One electron on the bare nuclei of toluene

The 15 nuclei of C₇H₈ are fixed by this idealized Z-matrix, in bohr and degrees:
C1
C2 C1 2.85
C3 C2 2.65 C1 120
C4 C3 2.65 C2 120 C1 180
C5 C4 2.65 C3 120 C2 0
C6 C5 2.65 C4 120 C3 0
C7 C6 2.65 C5 120 C4 0
H8 C1 2.05 C2 111 C3 −150
H9 C1 2.05 C2 111 C3 −30
H10 C1 2.05 C2 110 C3 90
H11 C3 2.05 C2 120 C1 0
H12 C4 2.05 C3 120 C2 180
H13 C5 2.05 C4 120 C3 180
H14 C6 2.05 C5 120 C4 180
H15 C7 2.05 C2 120 C1 0
One nonrelativistic electron in ℝ³ has H = −½Δ − Σ Zᵢ/rᵢ in atomic units. We enclose the deepest levels of this ion, C₇H₈⁴⁹⁺.

Bounds are rounded outwards (lower ones down, upper ones up). Percentages come from the printed numbers.

Near a nucleus Z, the other 14 attract by Φ + U₁ + U₂ + …, where the multipole Uₗ has the angular mean square (Mₗrˡ)²/(2l+1), so M₁ is the field. Its 1s level should be near e = −Z²/2 − Φ. Distances are shown rounded, but all sums use them unrounded.
C1: Φ = 6/2.85 + 2×6/4.76 + 2×6/7.20 + 6/8.15 + 3×1/2.05 + 2×1/5.15 + 2×1/8.84 + 1/10.2 ≈ 9.203, so e ≈ −27.203. The fields, 0.74 from C2, 0.26 from C3, 0.26 from C7, 0.24 from H8 and 10 more, combine to M₁ = 1.34; M₂ = 0.267 and M₃ = 0.207.
C2: Φ = 6/2.85 + 2×6/2.65 + 2×6/4.59 + 6/5.3 + 2×1/4.06 + 1/4.04 + 2×1/4.08 + 2×1/6.45 + 1/7.35 ≈ 12.056, so e ≈ −30.056. The fields, 0.85 from C3, 0.85 from C7, 0.74 from C1, 0.28 from C4 and 10 more, combine to M₁ = 0.727; M₂ = 0.570 and M₃ = 0.266.
C3 and C7: Φ = 6/4.76 + 2×6/2.65 + 2×6/4.59 + 6/5.3 + 1/6.38 + 1/5.04 + 1/5.72 + 1/2.05 + 1/4.08 + 2×1/6.45 + 1/7.35 ≈ 11.243, so e ≈ −29.243. The fields at C3, 0.85 from C2, 0.85 from C4, 0.28 from C5, 0.28 from C7 and 10 more, combine to M₁ = 1.40; M₂ = 0.534 and M₃ = 0.238.
C4 and C6: Φ = 6/7.20 + 2×6/4.59 + 2×6/2.65 + 6/5.3 + 1/8.58 + 1/7.65 + 1/8.10 + 2×1/4.08 + 1/2.05 + 1/6.45 + 1/7.35 ≈ 10.748, so e ≈ −28.748. The fields at C4, 0.85 from C3, 0.85 from C5, 0.28 from C2, 0.28 from C6 and 10 more, combine to M₁ = 1.49; M₂ = 0.504 and M₃ = 0.241.
C5: Φ = 6/8.15 + 6/5.3 + 2×6/4.59 + 2×6/2.65 + 2×1/9.09 + 1/9.06 + 2×1/6.45 + 2×1/4.08 + 1/2.05 ≈ 10.629, so e ≈ −28.629. The fields, 0.85 from C4, 0.85 from C6, 0.28 from C3, 0.28 from C7 and 10 more, combine to M₁ = 1.50; M₂ = 0.499 and M₃ = 0.239.

Cutting space into disjoint balls and their exterior, with Neumann conditions, lowers every level. For a nucleus alone in a ball of radius d, the slopes of hydrogen's regular s and p solutions at Zd give floors, in units of Z²: C (d = 0.9) has its first two levels above −0.504×36 and −0.183×36; H (d = 0.6) has no level under −2.557. In C2's ball the others attract by at most Σ Z/(distance − 0.9) ≈ 6/1.95 + 2×6/1.75 + 2×6/3.69 + 6/4.4 + 2×1/3.16 + 1/3.14 + 2×1/3.18 + 2×1/5.55 + 1/6.45, which rounds up to 16.7. The exterior's potential is harmonic, so it is lowest on some ball's surface. For each ball, here are that attraction, the floors under its first two levels, and the floor under the potential on its surface.
ball | others | first | second | surface
C1 | 12.4 | −30.6 | −19.0 | −19.1
C2 | 16.7 | −34.9 | −23.3 | −23.4
C3, C7 | 15.4 | −33.6 | −22.0 | −22.1
C4, C6 | 14.7 | −32.9 | −21.3 | −21.4
C5 | 14.6 | −32.8 | −21.2 | −21.3
H11 (the worst H) | 13.1 | −15.7 | – | −14.8
So at most 7 levels lie under ρ = −23.4, set by C2's surface, and the ground energy is at least −34.9, against −1250 for the united atom.

With that count, Temple's lower bound lies about σ²/(−23.4 − e) under the energy of a trial function with variance σ². A plain 1s has σ² ≈ M₁²/Z² + 9M₂²/2Z⁴ + 45M₃²/Z⁶. The factor 1 + Σ Uₗ(1/(lZ²) + r/((l+1)Z)), over l ≤ L, cancels those multipoles and gains about 9M₁²/4Z⁴ + 15M₂²/2Z⁶ + 525M₃²/8Z⁸.
C1: σ² ≈ 1.34²/36 + 0.267²/288 + 0.207²/1037 ≈ 0.050, and with every remainder bounded it is at most 0.051, costing 0.051/3.80 = 0.013. Polarizing gains 0.0031 + 1.1×10⁻⁵ + 1.7×10⁻⁶, and leaves σ² ≤ 0.00061, 0.00016, 0.00011 for L = 1, 2, 3.
C2: σ² ≈ 0.727²/36 + 0.570²/288 + 0.266²/1037 ≈ 0.016, and with every remainder bounded it is at most 0.016, costing 0.016/6.66 = 0.0024. Polarizing gains 0.00092 + 5.2×10⁻⁵ + 2.8×10⁻⁶, and leaves σ² ≤ 0.0014, 9.2×10⁻⁵, 1.6×10⁻⁵ for L = 1, 2, 3.
C3 and C7: σ² ≈ 1.40²/36 + 0.534²/288 + 0.238²/1037 ≈ 0.055, and with every remainder bounded it is at most 0.056, costing 0.056/5.84 = 0.0096. Polarizing gains 0.0034 + 4.6×10⁻⁵ + 2.2×10⁻⁶, and leaves σ² ≤ 0.0013, 0.00018, 0.00011 for L = 1, 2, 3.
C4 and C6: σ² ≈ 1.49²/36 + 0.504²/288 + 0.241²/1037 ≈ 0.063, and with every remainder bounded it is at most 0.064, costing 0.064/5.35 = 0.012. Polarizing gains 0.0039 + 4.1×10⁻⁵ + 2.3×10⁻⁶, and leaves σ² ≤ 0.0013, 0.00021, 0.00014 for L = 1, 2, 3.
C5: σ² ≈ 1.50²/36 + 0.499²/288 + 0.239²/1037 ≈ 0.063, and with every remainder bounded it is at most 0.064, costing 0.064/5.23 = 0.012. Polarizing gains 0.0039 + 4.0×10⁻⁵ + 2.2×10⁻⁶, and leaves σ² ≤ 0.0013, 0.00021, 0.00014 for L = 1, 2, 3.

Lehmann's method treats the 7 functions together: if (H−λ)(H−ρ) is negative on the span of m of them, m levels lie between λ and ρ. Terms between sites are bounded by Cauchy–Schwarz. This and Ritz's upper bounds take 1.1 s of interval arithmetic. The table has each level's enclosure without polarization, its widths before rounding as L grows, and the best enclosure.
level | near | L=0 | widths at L=1, 2, 3 | best | width/Φ
1 | C2 | [−30.0585, −30.0560] | 0.0002, 1×10⁻⁵, 3×10⁻⁶ | [−30.057037, −30.057033] | 3×10⁻⁵%
2 | C3/C7 | [−29.2527, −29.2431] | 0.0002, 3×10⁻⁵, 2×10⁻⁵ | [−29.24664, −29.24661] | 0.0003%
3 | C3/C7 | [−29.2527, −29.2431] | 0.0002, 3×10⁻⁵, 2×10⁻⁵ | [−29.24664, −29.24660] | 0.0004%
4 | C4/C6 | [−28.760, −28.747] | 0.0002, 5×10⁻⁵, 4×10⁻⁵ | [−28.75174, −28.75169] | 0.0005%
5 | C4/C6 | [−28.760, −28.747] | 0.0002, 5×10⁻⁵, 3×10⁻⁵ | [−28.75173, −28.75168] | 0.0005%
6 | C5 | [−28.642, −28.629] | 0.0002, 5×10⁻⁵, 4×10⁻⁵ | [−28.63345, −28.63341] | 0.0004%
7 | C1 | [−27.217, −27.203] | 0.0002, 4×10⁻⁵, 3×10⁻⁵ | [−27.20619, −27.20615] | 0.0004%

C4 and C6, 4.59 apart, have an element of H − e of at most 4×10⁻⁶ between their functions. Levels 4 and 5 aren't resolved, and differ by at most 6.0×10⁻⁵. The C levels spread over at least 2.85, from C2 up to C1. To more digits C5's e is in [−28.6294907, −28.6294906], so level 6 lies between 0.00391 and 0.00396 below it. The balls' −34.9 was 16% too low.